# Bounds from the two-particle reduced Hamiltonian: one C–C σ bond and one C–F σ bond of 1,1,1-trifluoroethane

1,1,1-trifluoroethane (C₂H₃F₃, SMILES CC(F)(F)F, with its heavy atoms numbered from the left). Bond lengths in Å: C1–C2 1.51; C2–F3 1.34. We keep 4 electrons in 4 localized RHF/6-31G* orbitals, and freeze the other 38. Filled in the mean field: 1 = σ(C2–F3), 2 = σ(C1–C2). Empty: 3 = σ*(C2–F3), 4 = σ*(C1–C2).

H = Σ h_pq E_pq + ½ Σ (pq|rs) (E_pq E_rs − δ_qr E_ps), where E_pq = a†_p↑ a_q↑ + a†_p↓ a_q↓. It is defined by these rounded integrals, in units of 10 millihartree, with h_pq = h_qp and (pq|rs) = (qp|rs) = (rs|pq). Any others are zero.
h11 = −294, h22 = −236, h33 = −164, h44 = −133, h12 = −13, h13 = −1, h14 = 2, h23 = −7, h24 = 20, h34 = 7
(11|11) = 95, (11|22) = 39, (11|33) = 73, (11|44) = 39, (22|22) = 74, (22|33) = 46, (22|44) = 65, (33|33) = 67, (33|44) = 45, (44|44) = 62
(12|12) = 1, (13|13) = 18, (14|14) = 1, (23|23) = 3, (24|24) = 15, (34|34) = 3
(11|12) = 1, (11|13) = −14, (11|14) = 2, (11|23) = 4, (11|24) = −9, (11|34) = −3, (22|13) = 8, (22|14) = −2, (22|23) = −1, (22|24) = −3, (22|34) = −1, (33|12) = 1, (33|13) = −2, (33|14) = 1, (33|23) = 2, (33|24) = −11, (33|34) = −1, (44|13) = 7, (44|14) = −2, (44|23) = −1, (44|24) = −1
(12|13) = 1, (12|14) = −1, (12|23) = 1, (12|24) = −1, (12|34) = −1, (13|14) = −1, (13|24) = −3, (13|34) = 1, (14|23) = −1, (14|34) = 1, (23|24) = −1, (23|34) = −2, (24|34) = −1

Proved bounds are rounded outwards, and the gaps between them come from the printed numbers. Means, estimates and other approximate numbers below are rounded one at a time, so a list of them can miss its exact total in the last digit, and one that shows as zero may just be small. The bounds and gains that are used to compare choices come from unrounded coefficients, so a proof with rounded ones can differ from them. Choices that are combined are tuned again together, so their gains do not simply add.

The aim is to bound the lowest energy E of 4 electrons from below, with a proof that diagonalizes only a two-particle matrix.

## A trial state

H is small enough to diagonalize numerically, so we use the ground state and its energy to choose a short trial state, allowing up to nine configurations and 36 determinants in all. For an upper bound, mix these configurations, where |2200⟩ means a†_1↑ a†_1↓ a†_2↑ a†_2↓ acting on the vacuum, and so on:
φ1 = |2200⟩
φ2 = |0220⟩
φ3 = |2002⟩
φ4 = |↑↑↓↓⟩ + |↑↓↑↓⟩ − 2|↑↓↓↑⟩ − 2|↓↑↑↓⟩ + |↓↑↓↑⟩ + |↓↓↑↑⟩
The determinant |2200⟩ has the energy −2·294 − 2·236 + 95 + 74 + 4·39 − 2·1 = −737. By the Slater–Condon rules, the lower triangle of ⟨φi|H + 737|φj⟩ is
φ1: 0
φ2: 18, 256
φ3: 15, 0, 194
φ4: 18, 12, 12, 2778
Take ψ = 200 φ1 − 14 φ2 − 15 φ3 − φ4. Then ⟨ψ|H + 737|ψ⟩ = −100700 and ⟨ψ|ψ⟩ = 40433, so E ≤ −737 − 100700/40433 ≤ −739.49.

## Putting every pair in the lowest pair state

Each of N particles belongs to N − 1 pairs, so H is the sum over all pairs of M/(N − 1), where M = h(1) + h(2) + (N − 1) v(1, 2) is Coleman's reduced Hamiltonian for two particles, and v is the repulsion. If M's lowest eigenvalue is m, then M − m is a sum of projectors on pair states, each of which contributes the square of an operator that removes a pair. There are N(N − 1)/2 pairs, so E ≥ N m/2.

Write s12 for the singlet pair state of orbitals 1 and 2, t12 for their triplets, and so on. The diagonal of M is 2 h_pp + (N − 1)(pp|pp) for s_pp, and h_pp + h_qq + (N − 1)((pp|qq) ± (pq|pq)) for s_pq and t_pq. All eigenvalues below include the off-diagonal elements too, and were bounded in exact arithmetic.

With N = 4 electrons, the diagonal is
s11 −303, s12 −410, s13 −185, s14 −307, s22 −250, s23 −253, s24 −129, s33 −127, s34 −153, s44 −80
t12 −416, t13 −293, t14 −313, t23 −271, t24 −219, t34 −171
Its lowest singlet and triplet eigenvalues are at least −418.75 and −418.9, so E ≥ −2·418.9 = −837.8.

The same can be done with the 4 holes. The completely filled state has the energy −210. Holes repel each other as electrons do, and their one-particle matrix is minus the Fock matrix of that state, h′_pq = −h_pq − Σ_r (2 (pq|rr) − (pr|rq)):
h′11 = −83, h′22 = −119, h′33 = −207, h′44 = −208, h′12 = 10, h′13 = −11, h′24 = 21

With N = 4 holes, the diagonal is
s11 119, s12 −82, s13 −17, s14 −171, s22 −16, s23 −179, s24 −87, s33 −213, s34 −271, s44 −230
t12 −88, t13 −125, t14 −177, t23 −197, t24 −177, t34 −289
Its lowest singlet and triplet eigenvalues are at least −276.83 and −289.92, so E ≥ −210 − 2·289.92 = −789.84.

Holes do better, so go on with holes. The bound is still about 50.4 below the upper bound.

## Limits on how the pairs can be distributed

From now on let s12 and t12 also stand for the mean numbers of hole pairs in those states, and n1 for the mean number of holes in orbital 1. Counting pairs gives 3 n1 = 2 s11 + Σ_q (s1q + t1q), over q ≠ 1. The bound lets all 6 pairs sit in one state, which fermions can't do. None of these quantities can be negative:
- 3 − Σ s, summed over all singlet states, which is half the excess of the total spin squared over its least value.
- 1 − n_p + s_pp, 2 − n_p − n_q + 2 s_pq and 6 − 3 n_p − 3 n_q + 2 t_pq, from squaring the operators that add a pair of holes (the D condition).
- n_p − 2 s_pp, n_p + s_pq − t_pq and 3 n_p − 3 s_pq − t_pq, from squaring the operators that flip a spin in p, or move a particle from p to q without or with a spin matrix (the G condition).
Subtracting any positive multiples of them from H only lowers it, and changes only the diagonal of M and a constant. Subtracting x s_pq or x t_pq lowers that element by 3x, and subtracting x n_p lowers each element by x for each of its particles in p.

Optimizing all 45 quantities together shows that they could raise the bound to about −755.09 (computed, not proved), and we look for a short proof that comes close to that. We add a few quantities at a time, and stop when the rest would close little of the gap to the upper bound.

## Round 1

The bound so far would be reached by about these numbers of pairs, after sharing out any under 0.1 among the rest:
t34 = 6
They imply n ≈ (0.00, 0.00, 2.00, 2.00), against (0.01, 0.01, 1.99, 1.99) in ψ. By itself a quantity can help only if it is negative for these numbers, and it can be used most heavily if it is nearly zero in ψ. Each table has a selection of the quantities not yet subtracted. Of those that are clearly negative, it has up to seven that are most negative compared with their effect on M, and any with Σ s. Of those that are clearly positive, it has the one that is smallest in ψ. The last column is what each quantity would add alone, with the best multiples (computed, not proved).

| quantity | for these numbers | in ψ | gain |
| --- | --- | --- | --- |
| 3 − Σ s | 3.00 | 0.00 | 0.0 |
| 1 − n3 + s33 | −1.00 | 0.00 | 30.2 |
| 1 − n4 + s44 | −1.00 | 0.01 | 23.0 |
| 2 − n3 − n4 + 2 s34 | −2.00 | 0.00 | 4.5 |
| n3 + s34 − t34 | −4.00 | 0.01 | 8.9 |
| n4 + s34 − t34 | −4.00 | 0.01 | 8.9 |

Optimizing these together, and leaving out those that add little, leads us to subtract
20.9(1 − n3 + s33) + 6.8(1 − n4 + s44) + 1.5(n3 + s34 − t34)

This leaves the constant 27.7 to pay, and the diagonal of M becomes
s11 119, s12 −82, s13 2.4, s14 −164.2, s22 −16, s23 −159.6, s24 −80.2, s33 −236.9, s34 −249.3, s44 −236.8
t12 −88, t13 −105.6, t14 −170.2, t23 −177.6, t24 −170.2, t34 −258.3
Its lowest singlet and triplet eigenvalues are at least −259.37 and −259.39, so E ≥ −210 − 2·259.39 − 27.7 = −756.48.

## Where the slack is

As we saw, all the quantities together give about −755.09. They only change the diagonal of M. The full D, Q and G conditions, whose squares also mix different orbitals, would give about −739.68 with the same limit on the spin (both computed, not proved).

The lower bound is at most 16.99 below the upper bound. Evaluating each nonnegative part in ψ shows where that slack lies.

| part | slack |
| --- | --- |
| 20.9(1 − n3 + s33) | 0.10 |
| 6.8(1 − n4 + s44) | 0.04 |
| 1.5(n3 + s34 − t34) | 0.02 |
| the pairs above the lowest eigenvalue of M | 16.83 |

## Result

So −756.48 ≤ E ≤ −739.49 is proved for this Hamiltonian. The window is 16.99 wide (about 170 millihartree). Diagonalizing in floating point gives E ≈ −739.61, which isn't part of the proof.

# The same method for 8 electrons in 6 orbitals of [HS···CH₃···SH]⁻ with C 1.91 Å from S5 and 3.01 Å from S7

The reacting complex [HS···CH₃···SH]⁻, with C 1.91 Å from S5 and 3.01 Å from S7, in a straight line. Its heavy atoms lie in the xy plane. Bond lengths in Å: S5–H6 1.33. We keep 8 electrons in 6 localized RHF/cc-pVDZ orbitals, and freeze the other 36. Filled in the mean field: 1 = σ(S5–H6), 2 = σ(C–S5), 3 = pz(S5), 4 = p(S7). Empty: 5 = σ*(C–S5), 6 = σ*(S5–H6). Only the repulsion integrals that round to at least 20 millihartree in size are kept, and the mean field of the others is included in h.

H = Σ h_pq E_pq + ½ Σ (pq|rs) (E_pq E_rs − δ_qr E_ps), where E_pq = a†_p↑ a_q↑ + a†_p↓ a_q↓. It is defined by these rounded integrals, in units of 10 millihartree, with h_pq = h_qp and (pq|rs) = (qp|rs) = (rs|pq). Any others are zero.
h11 = −287, h22 = −278, h33 = −242, h44 = −125, h55 = −204, h66 = −209, h12 = −15, h15 = 5, h16 = −19, h24 = 2, h25 = 22, h26 = −6, h45 = 12
(11|11) = 63, (11|22) = 36, (11|33) = 39, (11|44) = 11, (11|55) = 31, (11|66) = 54, (22|22) = 57, (22|33) = 39, (22|44) = 14, (22|55) = 49, (22|66) = 35, (33|33) = 46, (33|44) = 11, (33|55) = 34, (33|66) = 38, (44|44) = 44, (44|55) = 17, (44|66) = 11, (55|55) = 50, (55|66) = 31, (66|66) = 52
(12|12) = 2, (13|13) = 3, (16|16) = 13, (23|23) = 3, (25|25) = 12, (26|26) = 2, (36|36) = 2
(11|12) = 2, (11|16) = −5, (11|25) = −7, (11|26) = 2, (11|45) = −2, (11|56) = −2, (22|12) = 2, (22|15) = −2, (22|16) = 6, (22|26) = 2, (22|45) = −3, (33|16) = 7, (33|25) = −8, (33|45) = −2, (44|25) = 3, (44|45) = 3, (55|15) = −2, (55|16) = 5, (55|25) = 7, (55|45) = −3, (66|16) = −5, (66|25) = −7, (66|45) = −2
(13|36) = 2, (16|25) = −2, (23|35) = −2

The aim is to bound the lowest energy E of 8 electrons from below, with a proof that diagonalizes only a two-particle matrix.

## A trial state

H is small enough to diagonalize numerically, so we use the ground state and its energy to choose a short trial state, allowing up to nine configurations and 36 determinants in all. For an upper bound, mix these configurations, where |222↑↓0⟩ means a†_1↑ a†_1↓ a†_2↑ a†_2↓ a†_3↑ a†_3↓ a†_4↑ a†_5↓ acting on the vacuum, and so on:
φ1 = |222200⟩
φ2 = |022202⟩
φ3 = |202220⟩
φ4 = |↑↑22↓↓⟩ − |↑↓22↑↓⟩ − |↓↑22↓↑⟩ + |↓↓22↑↑⟩
φ5 = |222↑↓0⟩ − |222↓↑0⟩
The determinant |222200⟩ has the energy −2·287 − 2·278 − 2·242 − 2·125 + 63 + 57 + 46 + 44 + 4·36 + 4·39 + 4·11 + 4·39 + 4·14 + 4·11 − 2·2 − 2·3 − 2·3 = −1070. By the Slater–Condon rules, the lower triangle of ⟨φi|H + 1070|φj⟩ is
φ1: 0
φ2: 13, 139
φ3: 12, 0, 123
φ4: −8, −8, −8, 596
φ5: 2, 0, 0, 0, 76
Take ψ = 100 φ1 − 9 φ2 − 9 φ3 + φ4 − 2 φ5. Then ⟨ψ|H + 1070|ψ⟩ = −24990 and ⟨ψ|ψ⟩ = 10174, so E ≤ −1070 − 24990/10174 ≤ −1072.45.

## Putting every pair in the lowest pair state

All eigenvalues below include the off-diagonal elements too, and were bounded in exact arithmetic.

With N = 8 electrons, the diagonal is
s11 −133, s12 −299, s13 −235, s14 −335, s15 −274, s16 −27, s22 −157, s23 −226, s24 −305, s25 −55, s26 −228, s33 −162, s34 −290, s35 −208, s36 −171, s44 58, s45 −210, s46 −257, s55 −58, s56 −196, s66 −54
t12 −327, t13 −277, t14 −335, t15 −274, t16 −209, t23 −268, t24 −305, t25 −223, t26 −256, t34 −290, t35 −208, t36 −199, t45 −210, t46 −257, t56 −196
Its lowest singlet and triplet eigenvalues are at least −349.71 and −349.72, so E ≥ −4·349.72 = −1398.88.

The same can be done with the 4 holes. The completely filled state has the energy −652. Holes repel each other as electrons do, and their one-particle matrix is minus the Fock matrix of that state, h′_pq = −h_pq − Σ_r (2 (pq|rr) − (pr|rq)):
h′11 = −100, h′22 = −106, h′33 = −118, h′44 = −47, h′55 = −158, h′66 = −164, h′12 = 11, h′15 = 1, h′16 = −5, h′24 = −2, h′25 = 7, h′45 = 6, h′56 = 4

With N = 4 holes, the diagonal is
s11 −11, s12 −92, s13 −92, s14 −114, s15 −165, s16 −63, s22 −41, s23 −98, s24 −111, s25 −81, s26 −159, s33 −98, s34 −132, s35 −174, s36 −162, s44 38, s45 −154, s46 −178, s55 −166, s56 −229, s66 −172
t12 −104, t13 −110, t14 −114, t15 −165, t16 −141, t23 −116, t24 −111, t25 −153, t26 −171, t34 −132, t35 −174, t36 −174, t45 −154, t46 −178, t56 −229
Its lowest singlet and triplet eigenvalues are at least −234.42 and −233.43, so E ≥ −652 − 2·234.42 = −1120.84.

Holes do better, so go on with holes. The bound is still about 48.4 below the upper bound.

## Limits on how the pairs can be distributed

From now on let s12 and t12 also stand for the mean numbers of hole pairs in those states, and n1 for the mean number of holes in orbital 1. Counting pairs gives 3 n1 = 2 s11 + Σ_q (s1q + t1q), over q ≠ 1. None of these quantities can be negative:
- 3 − Σ s, summed over all singlet states, which is half the excess of the total spin squared over its least value.
- 1 − n_p + s_pp, 2 − n_p − n_q + 2 s_pq and 6 − 3 n_p − 3 n_q + 2 t_pq, from squaring the operators that add a pair of holes (the D condition).
- n_p − 2 s_pp, n_p + s_pq − t_pq and 3 n_p − 3 s_pq − t_pq, from squaring the operators that flip a spin in p, or move a particle from p to q without or with a spin matrix (the G condition).
Subtracting x s_pq or x t_pq lowers that element by 3x, and subtracting x n_p lowers each element by x for each of its particles in p.

Optimizing all 103 quantities together shows that they could raise the bound to about −1096.44 (computed, not proved), and we look for a short proof that comes close to that.

## Round 1

The bound so far would be reached by about these numbers of pairs, after sharing out any under 0.1 among the rest:
s15 = 0.13, s26 = 0.17, s56 = 5.7
They imply n ≈ (0.04, 0.06, 0.00, 0.00, 1.94, 1.96), against (0.02, 0.02, 0.00, 0.00, 1.98, 1.98) in ψ. The last column is what each quantity would add alone, with the best multiples (computed, not proved).

| quantity | for these numbers | in ψ | gain |
| --- | --- | --- | --- |
| 3 − Σ s | −3.00 | 0.00 | 1.0 |
| 1 − n5 + s55 | −0.94 | 0.01 | 13.7 |
| 1 − n6 + s66 | −0.96 | 0.01 | 14.2 |
| n1 + s15 − t15 | 0.17 | 0.00 | 0.0 |
| 3 n2 − 3 s26 − t26 | −0.34 | 0.00 | 1.8 |
| 6 − 3 n5 − 3 n6 + 2 t56 | −5.70 | 0.00 | 1.0 |
| 3 n5 − 3 s56 − t56 | −11.27 | 0.05 | 2.0 |
| 3 n6 − 3 s56 − t56 | −11.23 | 0.05 | 1.9 |

Optimizing these together, and leaving out those that add little, leads us to subtract
3.5(3 − Σ s) + 16.2(1 − n5 + s55) + 19.1(1 − n6 + s66)

This leaves the constant 45.8 to pay, and the diagonal of M becomes
s11 −0.5, s12 −81.5, s13 −81.5, s14 −103.5, s15 −138.3, s16 −33.4, s22 −30.5, s23 −87.5, s24 −100.5, s25 −54.3, s26 −129.4, s33 −87.5, s34 −121.5, s35 −147.3, s36 −132.4, s44 48.5, s45 −127.3, s46 −148.4, s55 −171.7, s56 −183.2, s66 −180.6
t12 −104, t13 −110, t14 −114, t15 −148.8, t16 −121.9, t23 −116, t24 −111, t25 −136.8, t26 −151.9, t34 −132, t35 −157.8, t36 −154.9, t45 −137.8, t46 −158.9, t56 −193.7
Its lowest singlet and triplet eigenvalues are at least −199.49 and −199.52, so E ≥ −652 − 2·199.52 − 45.8 = −1096.84.

## Where the slack is

As we saw, all the quantities together give about −1096.44. They only change the diagonal of M. The full D, Q and G conditions, whose squares also mix different orbitals, would give about −1072.68 with the same limit on the spin (both computed, not proved).

The lower bound is at most 24.39 below the upper bound.

| part | slack |
| --- | --- |
| 3.5(3 − Σ s) | 0.00 |
| 16.2(1 − n5 + s55) | 0.13 |
| 19.1(1 − n6 + s66) | 0.15 |
| the pairs above the lowest eigenvalue of M | 24.10 |
| rounding of the total and of the rows above | 0.01 |

## Result

So −1096.84 ≤ E ≤ −1072.45 is proved for this Hamiltonian. The window is 24.39 wide (about 244 millihartree). Diagonalizing in floating point gives E ≈ −1072.65, which isn't part of the proof.

# The same method for 8 electrons in 6 orbitals of [HS···CH₃···SH]⁻ with C 2.04 Å from S5 and 2.50 Å from S7

The reacting complex [HS···CH₃···SH]⁻, with C 2.04 Å from S5 and 2.50 Å from S7, in a straight line. Its heavy atoms lie in the xy plane. Bond lengths in Å: S5–H6 1.33. We keep 8 electrons in 6 localized RHF/cc-pVDZ orbitals, and freeze the other 36. Filled in the mean field: 1 = σ(S5–H6), 2 = σ(C–S5), 3 = pz(S5), 4 = p(S7). Empty: 5 = σ*(C–S5), 6 = σ*(S5–H6). Only the repulsion integrals that round to at least 20 millihartree in size are kept, and the mean field of the others is included in h.

H = Σ h_pq E_pq + ½ Σ (pq|rs) (E_pq E_rs − δ_qr E_ps), where E_pq = a†_p↑ a_q↑ + a†_p↓ a_q↓. It is defined by these rounded integrals, in units of 10 millihartree, with h_pq = h_qp and (pq|rs) = (qp|rs) = (rs|pq). Any others are zero.
h11 = −284, h22 = −267, h33 = −240, h44 = −136, h55 = −190, h66 = −208, h12 = −15, h15 = 4, h16 = −18, h24 = 5, h25 = 22, h26 = −6, h45 = 19, h56 = −2
(11|11) = 63, (11|22) = 36, (11|33) = 39, (11|44) = 12, (11|55) = 28, (11|66) = 54, (22|22) = 53, (22|33) = 39, (22|44) = 16, (22|55) = 43, (22|66) = 35, (33|33) = 46, (33|44) = 12, (33|55) = 30, (33|66) = 38, (44|44) = 44, (44|55) = 22, (44|66) = 12, (55|55) = 49, (55|66) = 28, (66|66) = 52
(12|12) = 2, (13|13) = 3, (16|16) = 13, (23|23) = 3, (25|25) = 11, (26|26) = 2, (36|36) = 2, (45|45) = 3
(11|12) = 3, (11|16) = −5, (11|25) = −7, (11|26) = 2, (11|45) = −3, (22|12) = 2, (22|15) = −2, (22|16) = 6, (22|25) = −2, (22|26) = 2, (22|45) = −6, (33|16) = 7, (33|25) = −8, (33|45) = −4, (44|25) = 4, (44|45) = 5, (55|15) = −2, (55|16) = 4, (55|24) = −2, (55|25) = 8, (55|45) = −6, (66|12) = 2, (66|16) = −5, (66|25) = −7, (66|45) = −3
(13|36) = 2, (16|25) = −2, (23|35) = −2, (24|25) = −2

The aim is to bound the lowest energy E of 8 electrons from below, with a proof that diagonalizes only a two-particle matrix.

## A trial state

H is small enough to diagonalize numerically, so we use the ground state and its energy to choose a short trial state, allowing up to nine configurations and 36 determinants in all. For an upper bound, mix these configurations, where |↑↑22↓↓⟩ means a†_1↑ a†_2↑ a†_3↑ a†_3↓ a†_4↑ a†_4↓ a†_5↓ a†_6↓ acting on the vacuum, and so on:
φ1 = |222200⟩
φ2 = |022202⟩
φ3 = |202220⟩
φ4 = |↑↑22↓↓⟩ − |↑↓22↑↓⟩ − |↓↑22↓↑⟩ + |↓↓22↑↑⟩
φ5 = |222020⟩
The determinant |222200⟩ has the energy −2·284 − 2·267 − 2·240 − 2·136 + 63 + 53 + 46 + 44 + 4·36 + 4·39 + 4·12 + 4·39 + 4·16 + 4·12 − 2·2 − 2·3 − 2·3 = −1048. By the Slater–Condon rules, the lower triangle of ⟨φi|H + 1048|φj⟩ is
φ1: 0
φ2: 13, 135
φ3: 11, 0, 110
φ4: −8, −8, −8, 544
φ5: 3, 0, 0, 0, 119
Take ψ = 50 φ1 − 5 φ2 − 5 φ3 + φ4 − φ5. Then ⟨ψ|H + 1048|ψ⟩ = −6152 and ⟨ψ|ψ⟩ = 2555, so E ≤ −1048 − 6152/2555 ≤ −1050.40.

## Putting every pair in the lowest pair state

All eigenvalues below include the off-diagonal elements too, and were bounded in exact arithmetic.

With N = 8 electrons, the diagonal is
s11 −127, s12 −285, s13 −230, s14 −336, s15 −278, s16 −23, s22 −163, s23 −213, s24 −291, s25 −79, s26 −216, s33 −158, s34 −292, s35 −220, s36 −168, s44 36, s45 −151, s46 −260, s55 −37, s56 −202, s66 −52
t12 −313, t13 −272, t14 −336, t15 −278, t16 −205, t23 −255, t24 −291, t25 −233, t26 −244, t34 −292, t35 −220, t36 −196, t45 −193, t46 −260, t56 −202
Its lowest singlet and triplet eigenvalues are at least −348.15 and −348.38, so E ≥ −4·348.38 = −1393.52.

The same can be done with the 4 holes. The completely filled state has the energy −645. Holes repel each other as electrons do, and their one-particle matrix is minus the Fock matrix of that state, h′_pq = −h_pq − Σ_r (2 (pq|rr) − (pr|rq)):
h′11 = −99, h′22 = −106, h′33 = −114, h′44 = −53, h′55 = −147, h′66 = −161, h′12 = 6, h′15 = 2, h′16 = −4, h′24 = −1, h′25 = 6, h′45 = 12, h′56 = 2

With N = 4 holes, the diagonal is
s11 −9, s12 −91, s13 −87, s14 −116, s15 −162, s16 −59, s22 −53, s23 −94, s24 −111, s25 −91, s26 −156, s33 −90, s34 −131, s35 −171, s36 −155, s44 26, s45 −125, s46 −178, s55 −147, s56 −224, s66 −166
t12 −103, t13 −105, t14 −116, t15 −162, t16 −137, t23 −112, t24 −111, t25 −157, t26 −168, t34 −131, t35 −171, t36 −167, t45 −143, t46 −178, t56 −224
Its lowest singlet and triplet eigenvalues are at least −228.49 and −228.8, so E ≥ −645 − 2·228.8 = −1102.6.

Holes do better, so go on with holes. The bound is still about 52.2 below the upper bound.

## Limits on how the pairs can be distributed

From now on let s12 and t12 also stand for the mean numbers of hole pairs in those states, and n1 for the mean number of holes in orbital 1. Counting pairs gives 3 n1 = 2 s11 + Σ_q (s1q + t1q), over q ≠ 1. None of these quantities can be negative:
- 3 − Σ s, summed over all singlet states, which is half the excess of the total spin squared over its least value.
- 1 − n_p + s_pp, 2 − n_p − n_q + 2 s_pq and 6 − 3 n_p − 3 n_q + 2 t_pq, from squaring the operators that add a pair of holes (the D condition).
- n_p − 2 s_pp, n_p + s_pq − t_pq and 3 n_p − 3 s_pq − t_pq, from squaring the operators that flip a spin in p, or move a particle from p to q without or with a spin matrix (the G condition).
Subtracting x s_pq or x t_pq lowers that element by 3x, and subtracting x n_p lowers each element by x for each of its particles in p.

Optimizing all 103 quantities together shows that they could raise the bound to about −1073.39 (computed, not proved), and we look for a short proof that comes close to that.

## Round 1

The bound so far would be reached by about these numbers of pairs, after sharing out any under 0.1 among the rest:
t26 = 0.34, t56 = 5.66
They imply n ≈ (0.00, 0.11, 0.00, 0.00, 1.89, 2.00), against (0.02, 0.02, 0.00, 0.00, 1.98, 1.98) in ψ. The last column is what each quantity would add alone, with the best multiples (computed, not proved).

| quantity | for these numbers | in ψ | gain |
| --- | --- | --- | --- |
| 3 − Σ s | 3.00 | 0.00 | 0.0 |
| 1 − n5 + s55 | −0.89 | 0.01 | 22.5 |
| 1 − n6 + s66 | −1.00 | 0.01 | 20.0 |
| 2 − n2 − n6 + 2 s26 | −0.11 | 0.02 | 0.1 |
| n2 + s26 − t26 | −0.23 | 0.00 | 0.2 |
| 2 − n5 − n6 + 2 s56 | −1.89 | 0.00 | 0.1 |
| n5 + s56 − t56 | −3.77 | 0.02 | 0.2 |
| n6 + s56 − t56 | −3.66 | 0.02 | 0.2 |

Optimizing these together, and leaving out those that add little, leads us to subtract
1.4(3 − Σ s) + 21.7(1 − n5 + s55) + 15.7(1 − n6 + s66)

This leaves the constant 41.6 to pay, and the diagonal of M becomes
s11 −4.8, s12 −86.8, s13 −82.8, s14 −111.8, s15 −136.1, s16 −39.1, s22 −48.8, s23 −89.8, s24 −106.8, s25 −65.1, s26 −136.1, s33 −85.8, s34 −126.8, s35 −145.1, s36 −135.1, s44 30.2, s45 −99.1, s46 −158.1, s55 −164.5, s56 −182.4, s66 −177.5
t12 −103, t13 −105, t14 −116, t15 −140.3, t16 −121.3, t23 −112, t24 −111, t25 −135.3, t26 −152.3, t34 −131, t35 −149.3, t36 −151.3, t45 −121.3, t46 −162.3, t56 −186.6
Its lowest singlet and triplet eigenvalues are at least −193.56 and −193.58, so E ≥ −645 − 2·193.58 − 41.6 = −1073.76.

## Where the slack is

As we saw, all the quantities together give about −1073.39. They only change the diagonal of M. The full D, Q and G conditions, whose squares also mix different orbitals, would give about −1050.67 with the same limit on the spin (both computed, not proved).

The lower bound is at most 23.36 below the upper bound.

| part | slack |
| --- | --- |
| 1.4(3 − Σ s) | 0.00 |
| 21.7(1 − n5 + s55) | 0.22 |
| 15.7(1 − n6 + s66) | 0.15 |
| the pairs above the lowest eigenvalue of M | 22.98 |
| rounding of the total and of the rows above | 0.01 |

## Result

So −1073.76 ≤ E ≤ −1050.40 is proved for this Hamiltonian. The window is 23.36 wide (about 234 millihartree). Diagonalizing in floating point gives E ≈ −1050.63, which isn't part of the proof.